Cutting planes from counting electrons and coupling spins: 6 electrons in 6 orbitals of Cr(CH₂)₂ with its Cr–C5 bond stretched to 2.55 Å

Cr(CH₂)₂, linear at the metal, with its Cr–C5 bond stretched from 1.84 to 2.55 Å. It lies in the yz plane. Bond lengths in Å: Cr–C2 1.84. We keep 6 electrons in 6 localized ROHF/def2-SVP orbitals of the triplet, and freeze the other 34. Filled in the mean field: 1 = sp(C5), 2 = πx(Cr–C2). Half filled: 3 = dxy(Cr), 4 = dx²−y²(Cr). Empty: 5 = πx*(Cr–C2), 6 = px(C5).

H = Σ h_pq E_pq + ½ Σ (pq|rs)(E_pq E_rs − δ_qr E_ps), where E_pq = a_p†a_q + b_p†b_q, and a and b annihilate up and down electrons. Our bounds are for this finite model, defined by these rounded integrals, with h_pq = h_qp, (pq|rs) = (qp|rs) = (rs|pq) and all others zero. All energies are in millihartree.
h11 = −1999, h22 = −1692, h33 = −2439, h44 = −2441, h55 = −2057, h66 = −1644, h14 = 12, h25 = −424, h26 = −9, h56 = −53
(11|11) = 606, (11|22) = 174, (11|33) = 250, (11|44) = 250, (11|55) = 227, (11|66) = 512, (22|22) = 405, (22|33) = 367, (22|44) = 369, (22|55) = 407, (22|66) = 154, (33|33) = 796, (33|44) = 757, (33|55) = 592, (33|66) = 202, (44|44) = 790, (44|55) = 596, (44|66) = 202, (55|55) = 563, (55|66) = 186, (66|66) = 594
(12|12) = 2, (15|15) = 2, (16|16) = 58, (23|23) = 8, (24|24) = 8, (25|25) = 128, (26|26) = 13, (34|34) = 18, (35|35) = 22, (45|45) = 20, (56|56) = 4
(11|25) = 49, (11|26) = −45, (11|56) = 11, (22|14) = −2, (22|25) = −24, (22|26) = 38, (22|56) = −5, (33|14) = −4, (33|25) = 181, (33|26) = 26, (33|56) = 29, (44|14) = −5, (44|25) = 182, (44|26) = 27, (44|56) = 29, (55|14) = −3, (55|25) = 98, (55|26) = 35, (55|56) = 15, (66|14) = 1, (66|25) = 32, (66|26) = −57, (66|56) = 13
(12|15) = 1, (12|16) = −9, (14|25) = −1, (15|16) = −2, (15|45) = 1, (16|45) = −1, (16|46) = 1, (23|35) = 12, (23|36) = 1, (24|45) = 11, (24|46) = 1, (25|26) = −8, (25|56) = 21, (26|56) = −2, (35|36) = 2, (45|46) = 2

How far can a lower bound on the energy E of the lowest triplet be raised by linear inequalities that can be derived by hand, with no new matrix conditions? The variational 2-RDM (two-electron reduced density matrix) lower bound, or bootstrap, is a semidefinite program. Its unknowns are the one- and two-body moments (expectation values), and it minimizes ⟨H⟩ under conditions that the true state meets. The moments that it finds, the minimizer, need not be those of any state. They can be taken real, and averaged over spin rotations and the changes of orbitals' signs that leave H unchanged. For an open shell, averaging over rotations makes the program smaller but the bound weaker. We start with the sum rules ⟨N⟩ = 6, ⟨E_pq N⟩ = 6⟨E_pq⟩ and ⟨S²⟩ = 2, and with ⟨O†O⟩ ≥ 0 for every O that removes two electrons (the P condition), adds two (Q) or moves one (G). At each step we try several further conditions, and keep the cheapest that gains at least two thirds as much as the best.

For orbital 1, say, α1 = a1†a1, β1 = b1†b1, α1′ = 1 − α1, n1 = E11, m1 = 2 − n1, q1 = n1 − 1, S1 is its spin, and z1, s1 and d1 project on zero, single and double occupation. A configuration lists the number of electrons in each orbital. The upper bound comes from a trial state, here the lowest triplet eigenvector, at −7417.286. Its main configurations, with their weights rounded down, are 221100 82.0%, 211110 7.9%, 201120 7.1%, 021102 1.7%, 201111 0.45%, 211101 0.23%. Numbers are computed in floating point unless they are called proved. Proved bounds are rounded outwards. Unproved energies and gains can be off by 1 in their last digit, as we round them so that they add up. Working uses the printed numbers, an expectation value given without working uses the unrounded moments, and a 0 may be a small number rounded.

Step 1. P, Q and G give −7445.868, which leaves a gap of 28.582. We show a few of the moments, rounded, in units of 10⁻³. We mostly pick ones that differ a lot from the trial state's, or that a test below depends on.
moment | meaning | trial state | minimizer
d5 | πx*(Cr–C2) doubly occupied | 73 | 115
n6 | electrons in px(C5) | 50 | 409
m1n6 | holes in sp(C5) times electrons in px(C5) | 86 | 288
m2n6 | holes in πx(Cr–C2) times electrons in px(C5) | 23 | 457
n5n6 | electrons in πx*(Cr–C2) times electrons in px(C5) | 16 | 436
S5·S6 | spin correlation of πx*(Cr–C2) and px(C5) | −3 | −70
E52 | an electron from πx(Cr–C2) to πx*(Cr–C2) | 131 | 143
Against the trial state, the minimizer changes the terms of H that move no electrons by +17.81. Among the others, it saves most on moving an electron from πx(Cr–C2) to πx*(Cr–C2) (−25.04), then an electron from πx(Cr–C2) to px(C5) (−11.60), then a pair from πx(Cr–C2) to πx*(Cr–C2) (−9.51).

To find the numbered tests, we scan thousands of simple inequalities at the minimizer, and pick a few that it breaks, favouring short ones with a large estimated gain.

(1) The spin of πx*(Cr–C2) can't pair fully with πx(Cr–C2) and px(C5) at once. They have spin j ≤ 1, and its product with a spin ½ is at least −(j + 1)/2. So S5·(S2 + S6) ≥ −s5.
⟨s5 + S2·S5 + S5·S6⟩ = 75 + (−37) + (−70) = −32, which is impossible. The trial state gives 84. Mixing in 32/116 ≈ 28% of the trial state would repair it, so alone it can close at most that much of the gap.

(2) X = n6 − m1, the electrons in sp(C5) and px(C5) less 2, takes integer values, so X² ≥ X.
⟨X⟩ = ⟨n6 − m1⟩ = 409 − 146 = 263
⟨X²⟩ = ⟨m1 + n6 + 2 z1 + 2 d6 − 2 m1n6⟩ = 146 + 409 + 2(33) + 2(27) − 2(288) = 99
⟨½X(X − 1)⟩ = ½(99) − ½(263) = −82, which is impossible. The trial state gives 0.3.

(3) An orbital that is empty or doubly occupied acts as a spin ½ (Anderson's pseudospin), which adding a pair flips. W = ¼[(n5 − 1)(n6 − 1) + (E56² + E65²)] is a product of the pseudospins of πx*(Cr–C2) and px(C5). It is ¼ or −¾ if neither is singly occupied, and otherwise 0. So W ≤ ¼(1 − s6).
⟨¼(1 − s6) − W⟩ = ⟨¼ n5 + ½ d6 − ¼ n5n6 − ½ E65²⟩ = ¼(304) + ½(27) − ¼(436) − ½(5) = −22, which is impossible. The trial state gives 62. So alone it can close at most 22/84 ≈ 26% of the gap.

A condition's cost is its number of Lagrange multipliers: one for an equation or inequality, and r(r + 1)/2 for each spin block with r rows, which makes 2034 for P, Q and G. Its gain is the rise in the bound when we add it and solve again.
condition | cost | gain
(1) alone | 1 | 0.057
(2) alone | 1 | 14.329
(3) alone | 1 | 0.380
(2) for every choice of orbitals | 15 | 14.329
(3) for every choice of orbitals | 30 | 0.380
(1) for every choice of orbitals | 60 | 0.057
We keep (2) alone, and the gap falls to 14.253.

Step 2.
moment | meaning | trial state | minimizer
d5 | πx*(Cr–C2) doubly occupied | 73 | 109
m2n5 | holes in πx(Cr–C2) times electrons in πx*(Cr–C2) | 383 | 510
m2n6 | holes in πx(Cr–C2) times electrons in px(C5) | 23 | 257
n5n6 | electrons in πx*(Cr–C2) times electrons in px(C5) | 16 | 263
E62 | an electron from πx(Cr–C2) to px(C5) | 46 | −21

(4) X = m2 − n5, or 2 less the electrons in πx(Cr–C2) and πx*(Cr–C2), takes integer values, so X² ≥ X.
⟨X⟩ = ⟨m2 − n5⟩ = 308 − 276 = 32
⟨X²⟩ = ⟨m2 + n5 + 2 z2 + 2 d5 − 2 m2n5⟩ = 308 + 276 + 2(118) + 2(109) − 2(510) = 18
⟨½X(X − 1)⟩ = ½(18) − ½(32) = −7, which is impossible. The trial state gives 0.3.

(5) The spin of dxy(Cr) can couple to πx*(Cr–C2) only while that holds one electron, and S3·S5 is −¾ in a singlet and ¼ in a triplet. So S3·S5 ≤ ¼ s5.
⟨¼ s5 − S3·S5⟩ = ¼(59) − 25 = −10.25, which is impossible. The trial state gives 12.1. So alone it can close at most 10.25/22.35 ≈ 46% of the gap.

(6) X = α1′ + α2′ − α6 takes integer values, so X(X − 1) ≥ 0.
⟨½X(X − 1)⟩ = ⟨α6 + α1′α2′ − α1′α6 − α2′α6⟩ = 82 + 23 − 37 − 79 = −11, which is impossible. The trial state gives 0.6.

condition | cost | gain
(4) alone | 1 | 0.108
(5) alone | 1 | 0.019
(6) alone | 1 | 0.365
(3) alone | 1 | 0.000
(4) for every choice of orbitals | 15 | 0.129
(6) for every choice of orbitals | 20 | 0.378
(5) for every choice of orbitals | 30 | 0.036
(3) for every choice of orbitals | 30 | 0.058
We keep (6) alone, and the gap falls to 13.888.

Step 3.
moment | meaning | trial state | minimizer
n6 | electrons in px(C5) | 50 | 191
m2n5 | holes in πx(Cr–C2) times electrons in πx*(Cr–C2) | 383 | 508
n5n6 | electrons in πx*(Cr–C2) times electrons in px(C5) | 16 | 278
q4n5 | excess electrons in dx²−y²(Cr) times electrons in πx*(Cr–C2) | 0 | −109
E62 | an electron from πx(Cr–C2) to px(C5) | 46 | −20

(7) X = β1′ + α2′ + β2′ − α5 − β5 takes integer values, so X(X − 1) ≥ 0.
⟨½X(X − 1)⟩ = ⟨α5 + β5 + β1′α2′ + β1′β2′ − β1′α5 − β1′β5 + α2′β2′ − α2′α5 − β2′α5 − α2′β5 − β2′β5 + α5β5⟩ = 137 + 137 + 32 + 27 − 42 − 34 + 120 − 133 − 121 − 121 − 133 + 109 = −22, which is impossible. The trial state gives 0.1.

(8) Let F be the part of H on πx(Cr–C2), dx²−y²(Cr) and πx*(Cr–C2), with the mean field of electrons outside (2 in orbital 1, 1 in orbital 3), which makes h22 = −983, h44 = −1193, h55 = −1024, h24 = 0, h25 = −152 and h45 = 0.
Diagonalizing it for each number of electrons and spin that can occur there, and rounding down to eighths, shows that F is at least: (0, 0) 0, (1, ½) −1193, (2, 0) −1807.25, (2, 1) −1817.125, (3, ½) −2061.625, (3, 3/2) −1984, (4, 0) −1803, (4, 1) −1815, (5, ½) −975.625, (6, 0) 534.
With X = n2 + n4 + n5 − 3 and T = S2 + S4 + S5, it follows that F ≥ L = −2059.25 − 67 X + 184 X² − 5 T². This is a subsystem constraint.
As plain numbers, the minimizer has ⟨F⟩ = −2050.19, ⟨X⟩ = −0.0877, ⟨X²⟩ = 0.0914 and ⟨T²⟩ = 0.7352, so ⟨F − L⟩ = −2050.19 + 2059.25 + 67(−0.0877) − 184(0.0914) + 5(0.7352) ≈ −9.96, which is impossible. The trial state gives 4.86. So alone it can close at most 9.96/14.82 ≈ 67% of the gap.

condition | cost | gain
(7) alone | 1 | 0.291
(8) alone | 1 | 0.237
(4) alone | 1 | 0.083
(7) and (8) | 2 | 0.518
(4) for every choice of orbitals | 15 | 0.177
(7) for every choice of orbitals | 60 | 0.318
We keep (7) and (8), and the gap falls to 13.370.

Step 4.
moment | meaning | trial state | minimizer
d5 | πx*(Cr–C2) doubly occupied | 73 | 111
n6 | electrons in px(C5) | 50 | 179
q4 | excess electrons in dx²−y²(Cr) | 0 | −45
m2n6 | holes in πx(Cr–C2) times electrons in px(C5) | 23 | 268
E62 | an electron from πx(Cr–C2) to px(C5) | 46 | −21
Against the trial state, the minimizer changes the terms of H that move no electrons by +20.85. Among the others, it saves most on moving an electron from πx(Cr–C2) to px(C5) (−15.23), then a pair from πx(Cr–C2) to πx*(Cr–C2) (−12.31), then an electron from πx(Cr–C2) to πx*(Cr–C2) (−6.86).

(9) X = −q3 − q4, or 2 less the electrons in dxy(Cr) and dx²−y²(Cr), takes integer values, so X² ≥ X.
⟨X⟩ = ⟨−q3 − q4⟩ = −(−15) − (−45) = 60
⟨X²⟩ = ⟨2 − s3 − s4 + 2 q3q4⟩ = 2000 − 985 − 954 + 2(−7) = 47
⟨½X(X − 1)⟩ = ½(47) − ½(60) = −6.5, which is impossible. The trial state gives 0.

(10) X = α5 + α6 − α2′ takes integer values, so X(X − 1) ≥ 0.
⟨½X(X − 1)⟩ = ⟨α2′ − α2′α5 − α2′α6 + α5α6⟩ = 150 − 133 − 78 + 55 = −6, which is impossible. The trial state gives 21.2. So alone it can close at most 6/27.2 ≈ 22% of the gap.

(11) The spin of dx²−y²(Cr) can couple to πx*(Cr–C2) only while that holds one electron. So S4·S5 ≤ ¼ s5.
⟨¼ s5 − S4·S5⟩ = ¼(60) − 26 = −11, which is impossible. The trial state gives 11.1. So alone it can close at most 11/22.1 ≈ 50% of the gap.

A triangle inequality says that the probabilities of an occupation pattern on three spin orbitals and of its opposite have a nonnegative sum.
condition | cost | gain
(9) alone | 1 | 0.047
(10) alone | 1 | 0.071
(11) alone | 1 | 0.051
(4) alone | 1 | 0.000
(9), (10) and (11) | 3 | 0.164
(9) for every choice of orbitals | 15 | 0.064
(4) for every choice of orbitals | 15 | 0.064
(10) for every choice of orbitals | 20 | 0.071
(11) for every choice of orbitals | 30 | 0.071
all triangle inequalities | 440 | 0.128
We keep (9), (10) and (11), and the gap falls to 13.206.

In one more step we solve with 4 conditions, but the one that we would keep narrows the gap by under 1%. We stop without it.

Erdahl's T1 condition is ⟨O†O + OO†⟩ ≥ 0 for any sum O of products of three annihilators. The three-body terms cancel. T2 is like T1, but for products of a creator followed by two annihilators. T2′ extends T2 by letting each of its two squares add its own single annihilators, on any of the same orbitals, to O.
These four additions cost 7, and close 54% of the gap. Leaving out each addition in turn would lose 14.021, 0.479, 0.681 and 0.164. For comparison, P, Q and G would leave 7.110 with all of T1 at a cost of 2695, or 16.502 with all of T2′ at a cost of 30201. On top of all of T2′, our inequalities would still gain 15.131, so it doesn't imply them all.

For the member of the multiplet with Sz = S, which S₊ annihilates, instead of the average over rotations, P, Q and G alone would cost 5772 and leave an energy gap of 20.646.

For the conditions that we kept, the Lagrange multipliers write H as a constant plus terms with nonnegative expectation values (a sum-of-squares certificate, too long to print). Rounding them and the trial state, checking in exact arithmetic and rounding the result outwards proves −7430.493 ≤ E ≤ −7417.286.
Evaluating the certificate in the trial state shows where the remaining gap is, rounded so as to add up: 2.790 in P, 0.852 in Q, 8.696 in G, 0.096 in (2), 0.034 in (6), 0.244 in (7) and (8) and 0.494 in (9), (10) and (11).